Cutting the dication of dibenz[a,h]anthracene into fragments: lower bounds in the extended Hubbard model

The neutral parent is C₂₂H₁₄, with the SMILES c1ccc2c(c1)ccc1cc3c(ccc4ccccc43)cc12. Its 22 carbons, numbered in that order, have one π orbital each, and the 26 bonds are 1–2–3–4–5–6, 7–8–…–20, 21–22, 1–6, 4–22, 5–7, 9–22, 11–20, 12–21 and 15–20. The Hamiltonian is H = −t Σ hᵢⱼ + U Σ nᵢ↑nᵢ↓ + V Σ (nᵢ − 1)(nⱼ − 1), where hᵢⱼ = Σσ (c†ᵢσ cⱼσ + h.c.) hops along a bond. Here t = 1, U = 3 and V = 1 on the bonds, so energies are in units of t.

We bound E₀, the lowest energy of this finite lattice model with 20 π electrons, using interacting pieces of at most six atoms.

Bounds are rounded outwards (lower ones down, upper ones up, after a tiny safety margin that can shift even round values). Gaps and percentages come from the printed numbers.

From above, the best determinant found, which breaks spin symmetry with |n↑ − n↓| up to 0.27, gives −20.525 and a matrix-product state of bond dimension 300 gives E₀ ≤ −22.246, with a hopping energy of −28.4. For a lower bound, put xᵢ = nᵢ − 1 and qᵢ = xᵢ²/2. Since Σxᵢ = −2, the on-site terms equal 3Σqᵢ − 3, and any multiple μ(Σxᵢ + 2) can be subtracted. If H is cut into pieces, E₀ is at least the sum of their lowest eigenvalues, each taken over all electron numbers N and spins S (Anderson's bound).

Start with the bonds. Each term is shared equally among those of the 26 pieces that contain it. Here μ = −3, which leaves a constant of 3. Like pieces share a row.

piece | how many | N, S | energy ≥
−h₁₂ + (3/2)(q₁ + q₂) + (3/2)(x₁ + x₂) + x₁x₂ | 8 | 2, 0 | −1.766
−h₃₄ + (3/2)q₃ + q₄ + (3/2)x₃ + x₄ + x₃x₄ | 12 | 2, 0 | −1.934
−h₄₅ + q₄ + q₅ + x₄ + x₅ + x₄x₅ | 6 | 2, 0 | −2.001

So E₀ ≥ 3 − 8×1.766 − 12×1.934 − 6×2.001 = −46.342. The pieces' ground states disagree: ⟨q₃⟩ is 0.219 in {2, 3} but 0.248 in {3, 4} (the symmetry-averaged trial state has 0.192). Moving a little of a term to the piece where it contributes the higher energy raises the sum.

The next table tunes the shares, then adds a free-electron piece that spans the whole graph (its minimum is −Σ|one-electron levels|), and then lets overlapping pieces trade terms Sᵢ·Sⱼ, xᵢxⱼ and longer hops that cancel in the sum. Each entry has its own tuned μ.

pieces | how many | atoms in each | equal | tuned | free piece | trades | gap/hopping energy | seconds
bonds | 26 | 2 | −46.28 | −45.56 | −29.33 | −29.33 | 25% | 1.1
stars (an atom and its neighbours) | 22 | 3–4 | −29.09 | −26.89 | −26.28 | −25.49 | 11% | 1.9
connected triples | 38 | 3 | −32.72 | −30.78 | −27.39 | −26.54 | 15% | 3.4
hexagons | 5 | 6 | −27.17 | −26.97 | −25.26 | −24.84 | 9.1% | 7.4
connected sets of four | 64 | 4 | −32.75 | −26.30 | −25.82 | −24.91 | 9.4% | 25
bonds with all their neighbours | 26 | 4–6 | −29.27 | −25.74 | −25.36 | −24.17 | 6.8% | 35

For the bonds with all their neighbours, the three steps remove 50%, 5% and 17% of the equal shares' gap.

Here is a whole certificate on the hexagons, with the shares from the column “free piece” rounded. Here μ = −1.2, which leaves a constant of −0.6. Copies are images under the twofold symmetry of H. A piece's slack is its mean in the symmetry-averaged trial state less its bound.

piece | copies | N, S | energy ≥ | slack
−0.9h₁₂ − 0.8(h₁₆ + h₂₃) − 0.5(h₃₄ + h₅₆) − 0.3h₄₅ + 3(q₁ + q₂ + q₃ + q₆) + 1.7q₄ + 1.6q₅ + 1.1(x₁ + x₂ + x₆) + x₃ + 0.5(x₄ + x₅) + x₁x₂ + x₁x₆ + x₂x₃ + x₃x₄ + x₅x₆ + 0.7x₄x₅ | 2 | 6, 0 | −3.099 | 0.307
−0.2(h₄₅ + h₉,₂₂) − 0.1h₄,₂₂ − 0.4(h₅₇ + h₈₉) − 0.7h₇₈ + 1.3q₄ + 1.4(q₅ + q₂₂) + 3(q₇ + q₈) + 1.5q₉ + 0.4(x₄ + x₂₂) + 0.5(x₅ + x₉) + 1.1(x₇ + x₈) + 0.3x₄x₅ + x₄x₂₂ + x₅x₇ + x₇x₈ + x₈x₉ + 0.4x₉x₂₂ | 2 | 5, 1/2 | −1.441 | 0.505
−0.3(h₉,₁₀ + h₁₀,₁₁ + h₁₂,₂₁ + h₂₁,₂₂) − 0.2(h₉,₂₂ + h₁₁,₁₂) + 1.5(q₉ + q₁₂) + 3(q₁₀ + q₂₁) + 1.6(q₁₁ + q₂₂) + 0.5(x₉ + x₁₁ + x₁₂ + x₂₂) + x₁₀ + x₂₁ + x₉x₁₀ + x₁₀x₁₁ + x₁₂x₂₁ + x₂₁x₂₂ + 0.6(x₉x₂₂ + x₁₁x₁₂) | 1 | 6, 0 | −0.988 | 0.562
−0.1(h₁₂ + h₁₇,₁₈) − 0.2(h₁₆ + h₂₃ + h₁₆,₁₇ + h₁₈,₁₉) − 0.5(h₃₄ + h₄₅ + h₅₆ + h₁₅,₁₆ + h₁₅,₂₀ + h₁₉,₂₀) − 0.9(h₄,₂₂ + h₁₁,₂₀) − 0.6(h₅₇ + h₈₉ + h₉,₂₂ + h₁₁,₁₂ + h₁₂,₁₃ + h₁₄,₁₅) − 0.3(h₇₈ + h₁₃,₁₄) − 0.7(h₉,₁₀ + h₁₀,₁₁ + h₁₂,₂₁ + h₂₁,₂₂) + 0.1(x₁ + x₂ + x₆ + x₇ + x₈ + x₁₃ + x₁₄ + x₁₆ + x₁₇ + x₁₈) + 0.2(x₃ + x₅ + x₉ + x₁₀ + x₁₂ + x₁₅ + x₁₉ + x₂₁) + 0.3(x₄ + x₁₁ + x₂₀ + x₂₂) | 1 | free | −14.805 | 1.039

So E₀ ≥ −0.6 − 2×3.099 − 2×1.441 − 0.988 − 14.805 = −25.473. The slacks of all copies add up to 3.225, which is this certificate's gap up to rounding, and 32% of that lies in the free piece. The best entry in the table of all the cuts gives −24.17 ≤ E₀ ≤ −22.246.